Weighted cluster bounds for the Hubbard model on a chain with triangles, pentagons and four sites per cell at n = 1

Spin-½ electrons move on an infinite one-dimensional lattice with sites A, B, C and D in each cell. Each cell's bonds, with the far end's cell offset in brackets, are of five types:
  α: A–B
  β: A–C, A–D
  γ: C–D
  δ: B–C(1), D–B(1)
  ζ: C–D(1)
Coordination numbers are 3 for A and B, and 4 for C and D.

  H = −Σ_bonds t T_ij + Σ_sites U d_i,

with T_ij = Σ_σ (c†_iσ c_jσ + h.c.), n_i = n_i↑ + n_i↓ and d_i = n_i↑ n_i↓. Here t = 1 and U = 4. There is n = 1 electron per site, and e is the ground-state energy per site. How well do clusters of 2 to 8 sites, and stars, bound e from below?

Bounds are rounded outwards (lower ones down, upper ones up), and levels are rounded down unless marked “about”. Unless stated otherwise, gaps and percentages come from the printed numbers.

Single bonds. Sharing each site's terms equally among its bonds writes H − μ Σ n_i, with μ = 2, as a sum of two-site operators h.
  α, 1 per cell (1 = A, 2 = B): h = −T_12 + (4/3)(d_1 + d_2) − (2/3)(n_1 + n_2). With N = 0 to 4 electrons the lowest levels are 0, −5/3, −2/3 − (2/3)√10 ≥ −2.7749, −5/3 and 0.
  β, 2 per cell (1 = A, 2 = C): h = −T_12 + (4/3) d_1 + d_2 − (2/3) n_1 − 0.5 n_2. The levels are 0, −7/12 − (1/12)√145 ≥ −1.5868, −8/3, −7/12 − (1/12)√145 ≥ −1.5868 and 0.
  γ, 1 per cell (1 = C, 2 = D): h = −T_12 + (d_1 + d_2) − 0.5(n_1 + n_2). The levels are 0, −1.5, −0.5 − 0.5√17 ≥ −2.5616, −1.5 and 0.
  δ, 2 per cell (1 = B, 2 = C): the same h as β.
  ζ, 1 per cell (1 = C, 2 = D): the same h as γ.
A cell has ⟨Σ n_i⟩ = 4, so e ≥ [−2.7749 + 2 × (−2.6667) − 2.5616 + 2 × (−2.6667) − 2.5616 + 2 × 4]/4 ≥ −2.6413.

Stars. Give each site its own terms, with μ = 2, and half of each of its bonds. Its neighbours then enter through a single orbital 2, with hopping ½√(Σt²).
  A: Σt² = 3 × 1², so h = −√0.75 T_12 + 4 d_1 − 2 n_1, with lowest levels 0, −1 − 0.5√7 ≥ −2.3229, −3, −1 − 0.5√7 ≥ −2.3229 and 0 for N = 0 to 4.
  B: Σt² = 3 × 1², so h = −√0.75 T_12 + 4 d_1 − 2 n_1, with lowest levels 0, −1 − 0.5√7 ≥ −2.3229, −3, −1 − 0.5√7 ≥ −2.3229 and 0 for N = 0 to 4.
  C and D: Σt² = 4 × 1², so h = −T_12 + 4 d_1 − 2 n_1, with lowest levels 0, −1 − √2 ≥ −2.4143, −1 − √5 ≥ −3.2361, −1 − √2 ≥ −2.4143 and 0 for N = 0 to 4.
So e ≥ [−3.0000 − 3.0000 + 2 × (−3.2361) + 2 × 4]/4 ≥ −1.1181.

Upper bounds come from trial states. Uncorrelated sites, filled at random so as to minimize just the on-site terms, have energy 0. A Hartree–Fock state in a doubled cell (local spins up to 0.31, hardly any net spin) gives e ≤ −0.7118. Matrix-product states of bond dimension 16, 40 and 100 give e ≤ −0.7280, −0.7936 and −0.8235. A gap is the distance from a lower bound to −0.8235, relative to the energy 0.8235 gained over the uncorrelated sites.

Anderson's clusters. Averaging a ground state over the lattice's symmetries keeps its energy and gives equivalent terms equal means. The equivalent sites are C ~ D. So if a cluster operator h has the same total coefficient, for each type of term, as one cell of H − μ Σ n_i, then 4e − 4μ = ⟨h⟩, which is at least the lowest level λ of h over all sectors of particle number and Sᶻ. Each bound has its own best μ, and a cluster's means refer to a mixture of the lowest states of h with the right density. Several clusters (I, II, …) may share h, and then their λ add. In equal sharing, each of them counts once for every symmetric copy that it has per cell. The table gives the lower bound on e when each total is shared equally, and when the shares are optimized. Sites are named by position, so B1 is site B of cell 1.
row | sites | shape | bonds | largest sector | equal weights | optimized | gap | seconds
(a) | A0 C0 D0; A0 B0 C1; A0 C0 D1 | triangle; path; path | 2β 1γ; 1α 1δ; 1β 1ζ | 9 | −1.7054 | −1.5923 | 93% | 0.2
(b) | A0 B0 C0 D0; B0 C0 C1 D1 | triangle, one dangling site; path | 1α 2β 1γ; 1γ 1δ 1ζ | 36 | −1.6577 | −1.6282 | 98% | 0.2
(c) | A0 B0 C0 D0; B0 A1 C1 D2 | triangle, one dangling site; star | 1α 2β 1γ; 1β 1δ 1ζ | 36 | −1.6469 | −1.4611 | 77% | 0.2
(d) | A0 B0 C0 C1 D1 | 5-ring | 1α 1β 1γ 1δ 1ζ | 100 | −1.5339 | −1.4782 | 80% | 0.2
(e) | A0 B0 C0 D0 C1 D1 | triangle, 5-ring | 1α 2β 2γ 1δ 1ζ | 400 | −1.4458 | −1.3459 | 63% | 0.5
(f) | B0 A1 B1 C1 D1 D2 | triangle, three dangling sites | 1α 2β 1γ 1δ 1ζ | 400 | −1.3156 | −1.1449 | 39% | 0.7
(g) | A0 B0 C0 D0 A1 C1 D1 | two triangles, 5-ring | 1α 4β 2γ 1δ 1ζ | 1225 | −1.3284 | −1.2486 | 52% | 2
(h) | B0 C0 A1 B1 C1 D1 B2 | triangle, four dangling sites | 1α 2β 1γ 2δ 1ζ | 1225 | −1.2486 | −1.1409 | 39% | 2
(i) | A0 B0 C0 D0 A1 B1 C1 D1 | two triangles, two 5-rings | 2α 4β 2γ 2δ 1ζ | 4900 | −1.2460 | −1.2440 | 51% | 8
(j) | B0 C0 A1 B1 C1 D1 B2 D2 | triangle, five dangling sites | 1α 2β 1γ 2δ 2ζ | 4900 | −1.2561 | −1.1244 | 37% | 9
With equal weights (g) and (j) each lose to some smaller cluster. Optimized, (f) with 6 sites beats every equal-weight row. At equal size, optimized (f) beats (e), (h) beats (g) and (j) beats (i) despite having fewer bonds. No row reaches the star bound.

Number the sites as listed, from 1. Row (a) has bonds β 12 13, γ 23 in I, α 12, δ 23 in II and β 12, ζ 23 in III. Its optimized weights, at μ = 2.37, round to
  h on I = −1.76(T_12 + T_13)/2 − T_23 + 2.85 d_1 + 2.98(d_2 + d_3)/2 − 1.28 n_1 − 2.98(n_2 + n_3)/2.
  h on II = −T_12 − 2 T_23 + 1.15 d_1 + 4 d_2 + 1.98 d_3 − 1.07 n_1 − 2.37 n_2 − 1.19 n_3.
  h on III = −0.24 T_12 − T_23 + 1.91 d_2 + 1.13 d_3 − 0.02 n_1 − 0.46 n_2 − 0.11 n_3.
With 0, 1, 2, … electrons the lowest levels are about 0.00, −3.27, −6.055, −6.054, −5.76, −4.76, −2.69 on I; 0.00, −4.08, −6.90, −7.769, −7.775, −5.57, −2.13 on II; 0.00, −1.33, −2.030, −2.029, −2.024, −0.41, 1.86 on III. The proved minima give e ≥ [−6.0547 − 7.7755 − 2.0304 + 2.37 × 4]/4 ≥ −1.5952. A separate certificate, not shown, has less rounded coefficients, and its own minima over all particle numbers give −1.5923.

Row (e) has bonds α 12, β 13 14, γ 34 56, δ 25, ζ 36. Its optimized weights, at μ = 2.23, round to
  h = −T_12 − 1.48 T_13 − 0.52 T_14 − 0.73 T_34 − 0.27 T_56 − 2 T_25 − T_36 + 4 d_1 + 4 d_2 + 4.28 d_3 + 0.02 d_4 + 2.96 d_5 + 0.74 d_6 − 2.23 n_1 − 2.23 n_2 − 2.28 n_3 − 0.28 n_4 − 2.04 n_5 + 0.14 n_6.
The levels are about 0.00, −4.67, −8.80, −11.68, −14.05, −14.293, −14.304, −14.302, −13.70, −11.76, −9.33, −5.86, −1.84. The proved minimum gives e ≥ [−14.3038 + 2.23 × 4]/4 ≥ −1.3460. A separate certificate with less rounded coefficients gives −1.3459.

Row (f) has bonds α 23, β 24 25, γ 45, δ 14, ζ 46. Its optimized weights, at μ = 1.97, round to
  h = −T_23 − 1.47 T_24 − 0.53 T_25 − T_45 − 2 T_14 − T_46 + 4 d_2 + 2.55 d_1 + 1.45 d_3 + 7.97 d_4 + 0.1 d_5 − 0.07 d_6 − 1.97 n_2 − 1.31 n_1 − 0.66 n_3 − 3.89 n_4 − 0.1 n_5 + 0.05 n_6.
The levels are about 0.00, −5.81, −9.57, −11.25, −12.35, −12.464, −12.462, −12.456, −12.34, −11.05, −9.15, −5.59, 0.24. The proved minimum gives e ≥ [−12.4645 + 1.97 × 4]/4 ≥ −1.1462. A separate certificate with less rounded coefficients gives −1.1449.

Row (h) has bonds α 34, β 35 36, γ 56, δ 15 67, ζ 26. In its certificate, at μ = 2.05, h is the sum over rows of the coefficient times the average of the operators.
operators | equal share | mean at equal shares (uncertified) | optimized coefficient, rounded
T_ij on β bonds, total −2:
  T_35 | 1/2 | 0.65 | −0.59
  T_36 | 1/2 | 0.59 | −1.41
T_ij on δ bonds, total −2:
  T_15 | 1/2 | 1.61 | −0.11
  T_67 | 1/2 | 1.31 | −1.89
d_i on B, total 4:
  d_1 | 1/3 | 0.16 | 0.12
  d_4 | 1/3 | 0.14 | 1.43
  d_7 | 1/3 | 0.13 | 2.45
d_i on C and D, total 8:
  d_2 | 1/3 | 0.09 | −0.12
  d_5 | 1/3 | 0.17 | 0.69
  d_6 | 1/3 | 0.18 | 7.43
n_i on B, total −2.05:
  n_1 | 1/3 | 1.00 | −0.11
  n_4 | 1/3 | 1.00 | −0.72
  n_7 | 1/3 | 1.00 | −1.22
n_i on C and D, total −4.1:
  n_2 | 1/3 | 1.01 | 0.06
  n_5 | 1/3 | 0.99 | −0.47
  n_6 | 1/3 | 0.99 | −3.69
The terms that leave no choice add −T_34 − T_56 − T_26 + 4 d_3 − 2.05 n_3.
The levels are about 0.00, −5.59, −9.36, −11.05, −12.22, −12.59, −12.759, −12.763, −12.762, −12.69, −12.46, −11.18, −9.29, −5.87, −0.40. The proved minimum gives e ≥ [−12.7634 + 2.05 × 4]/4 ≥ −1.1409. Equal weights let ⟨T_15⟩ exceed ⟨T_67⟩ by 0.30, and the optimum brings both to about 1.35.

Reweighting (h) gains 0.1077, or 25% of its gap at equal weights. By the unrounded bounds of separate runs, reweighting only T_ij gives 12% of that gain, only d_i gives 9% and only n_i gives under 1%. Reweighting all but T_ij gives 39%, all but d_i gives 12% and all but n_i gives 33%.

The gap 0.3174 of (h) splits among the terms of H by the difference of their uncertified means:
term | coefficient per site | mean in the bound | in the best trial state | part of the gap
T_ij on α bonds | −0.25 | 1.527 | 1.109 | 0.105
T_ij on β bonds | −0.5 | 0.617 | 0.800 | −0.092
T_ij on δ bonds | −0.5 | 1.346 | 0.718 | 0.314
d_i on A | 1 | 0.143 | 0.125 | −0.018
d_i on B | 1 | 0.149 | 0.161 | 0.012
Three smaller terms, not listed, make up −0.004.

Result: −1.1181 ≤ e ≤ −0.8235, a gap of 36%. The lower bound comes from the stars, as worked above. The best mean-field energy found, −0.7118, is too high by 0.1117 to 0.4063.